Confining the equilibrium size of ¹A₁′ in two electrons on seven charges 1/3 (regular heptagon)

Two electrons move in the continuum around fixed point charges: X(1), X(2), X(3), X(4), X(5), X(6) and X(7) go round a regular heptagon of side R. In atomic units Ĥ = h₁ + h₂ + 1/r₁₂ + C/R, with h = −∇²/2 − (1/3)/r_X(1) − (1/3)/r_X(2) − (1/3)/r_X(3) − (1/3)/r_X(4) − (1/3)/r_X(5) − (1/3)/r_X(6) − (1/3)/r_X(7). Here C/R is the centres' exact repulsion, so C is 7·(1/9)/1 + 7·(1/9)/1.802 + 7·(1/9)/2.247 ≈ 1.556. The point group is D7h, with X(1) at (1.15, 0, 0)R and the others placed by symmetry. E(R) is the lowest level in ¹A₁′ (totally symmetric). Where is its minimum, with the shape held fixed?

Bounds are rounded outwards (lower ones down, upper ones up), C is rounded down in the bound for small R, and each chord's constant term comes from its rounded slope. Gaps and percentages come from the printed numbers, and the gaps are rounded up.

At each size, h is replaced by certified lower bounds on its levels, and 1/r₁₂ by the smaller (Q r₁₂ Q)⁻¹ on a set Q of orbital pairs. That is Bazley's lower bound on E, and it also gives a ρ below the next level. A normalized ψ of K correlated Gaussians gives the upper bound λ, with residual r = (Ĥ − λ)ψ. For a shift c that makes Ĥ + c positive, (Ĥ − E)(Ĥ − ρ)/(Ĥ + c) ≥ 0. This weighted form of Temple's inequality puts E within the gap μ(ρ + c)/(ρ − λ) of λ, for a certified μ ≥ ⟨r|(Ĥ + c)⁻¹|r⟩, rounded up far enough to cover the rounding of λ. An uncertified scan with a small basis locates the well and guides the choice of sizes. At R = 1.8, where ρ = −0.154 and c = 1.306:

K | λ | weighted gap
8 | −0.39038 | 0.000943·1.152/0.23638 ≤ 0.00460
16 | −0.390711 | 0.000132·1.152/0.236711 ≤ 0.000643
32 | −0.3907542 | 1.54×10⁻⁵·1.152/0.2367542 ≤ 0.0000750
64 | −0.39075922 | 1.32×10⁻⁶·1.152/0.23675922 ≤ 0.00000643

The well's lowest upper bound is U = −0.39075922, at R = 1.8. Other sizes, each with its own c, can do with fewer Gaussians where they lie well above that:

R | Bazley | ρ | K | λ | weighted gap | best lower bound L | seconds
0.9 | −0.2368 | 0.253 | 8 | −0.21796 | 0.00110·2.285/0.47096 ≤ 0.00534 | −0.22330 | 11
1.5 | −0.3903 | −0.102 | 16 | −0.382269 | 0.000124·1.331/0.280269 ≤ 0.000589 | −0.382858 | 13
1.74 | −0.3962 | −0.147 | 64 | −0.39045965 | 1.31×10⁻⁶·1.19/0.24345965 ≤ 0.00000641 | −0.39046606 | 54
1.79 | −0.3962 | −0.153 | 64 | −0.39074510 | 1.33×10⁻⁶·1.168/0.23774510 ≤ 0.00000654 | −0.39075164 | 59
1.8 | −0.3961 | −0.154 | 64 | −0.39075922 | 1.32×10⁻⁶·1.152/0.23675922 ≤ 0.00000643 | −0.39076565 | 57
1.82 | −0.3959 | −0.157 | 64 | −0.39074764 | 1.41×10⁻⁶·1.159/0.23374764 ≤ 0.00000700 | −0.39075464 | 54
1.865 | −0.3965 | −0.161 | 64 | −0.39054106 | 1.42×10⁻⁶·1.135/0.22954106 ≤ 0.00000703 | −0.39054809 | 50
2.1 | −0.3909 | −0.183 | 32 | −0.3863648 | 1.78×10⁻⁵·0.877/0.2033648 ≤ 0.0000768 | −0.3864416 | 22
3.5 | −0.3331 | −0.233 | 8 | −0.33194 | 0.000912·0.563/0.09894 ≤ 0.00519 | −0.3331 | 9.7
7.5 | −0.2297 | −0.195 | 8 | −0.22876 | 0.000622·0.518/0.03376 ≤ 0.00955 | −0.2297 | 11
16 | −0.1731 | −0.174 | 8 | −0.157 | no bound | −0.1731 | 19

Scaling lengths by R turns R²Ĥ into a kinetic energy plus R times a fixed potential, so R²E is concave and lies above its chords. Between sizes a and b, R²(E − U) is therefore at least its own chord less |U|(R − a)(b − R). Give each size with L > U the reach w = R√((L − U)/|U|), rounded down. By Cauchy–Schwarz, E stays above U between two sizes whose reaches add up to more than the step between them:

R | L − U | w | w + next w, against the step
0.9 | 0.16745922 | 0.589 | 0.802 > 0.6
1.5 | 0.00790122 | 0.213 | 0.2606 > 0.24
1.74 | 0.00029316 | 0.0476 | 0.05548 > 0.05
1.79 | 0.00000758 | 0.00788 | —
1.8 | −0.00000643 | no reach | —
1.82 | 0.00000458 | 0.00623 | 0.04953 > 0.045
1.865 | 0.00021113 | 0.0433 | 0.2633 > 0.235
2.1 | 0.00431762 | 0.22 | 1.56 > 1.4
3.5 | 0.05765922 | 1.34 | 6.15 > 4
7.5 | 0.16105922 | 4.81 | 16.71 > 8.5
16 | 0.21765922 | 11.9 | —

For small R, uniting the centres and dropping the electrons' repulsion (1s², charge 7/3) gives E ≥ −49/9 + 1.5555/R, which is at least −0.26 up to R = 0.3. Its reach there is 0.173, and 0.762 > 0.6 joins it to R = 0.9. For large R, the lowest level of h is above −0.1433 at R = 16 and never falls on stretching (Lieb and Simon), so from there on E ≥ −0.2866 > U. Over all R, then, E is lowest between R = 1.79 and 1.82 (±0.83%). The chords there, rounded down to R²E ≥ 1.26712702 − 1.40733763R and 1.27686601 − 1.41274818R, keep E above −0.3907657 and −0.3907727, so that minimum is in [−0.3907727, −0.39075922]. The minimum is between 0.27964810 and 0.2796616 below separated centres with one 1s electron on a charge 1/3 and one 1s electron on another charge 1/3 (−1/18 − 1/18 = −1/9), a depth known to ±0.0024%. Other ways of breaking up, or of changing shape, may lie lower. Bazley's bounds alone first exceed U at R = 1.5 and 3.5, going outwards.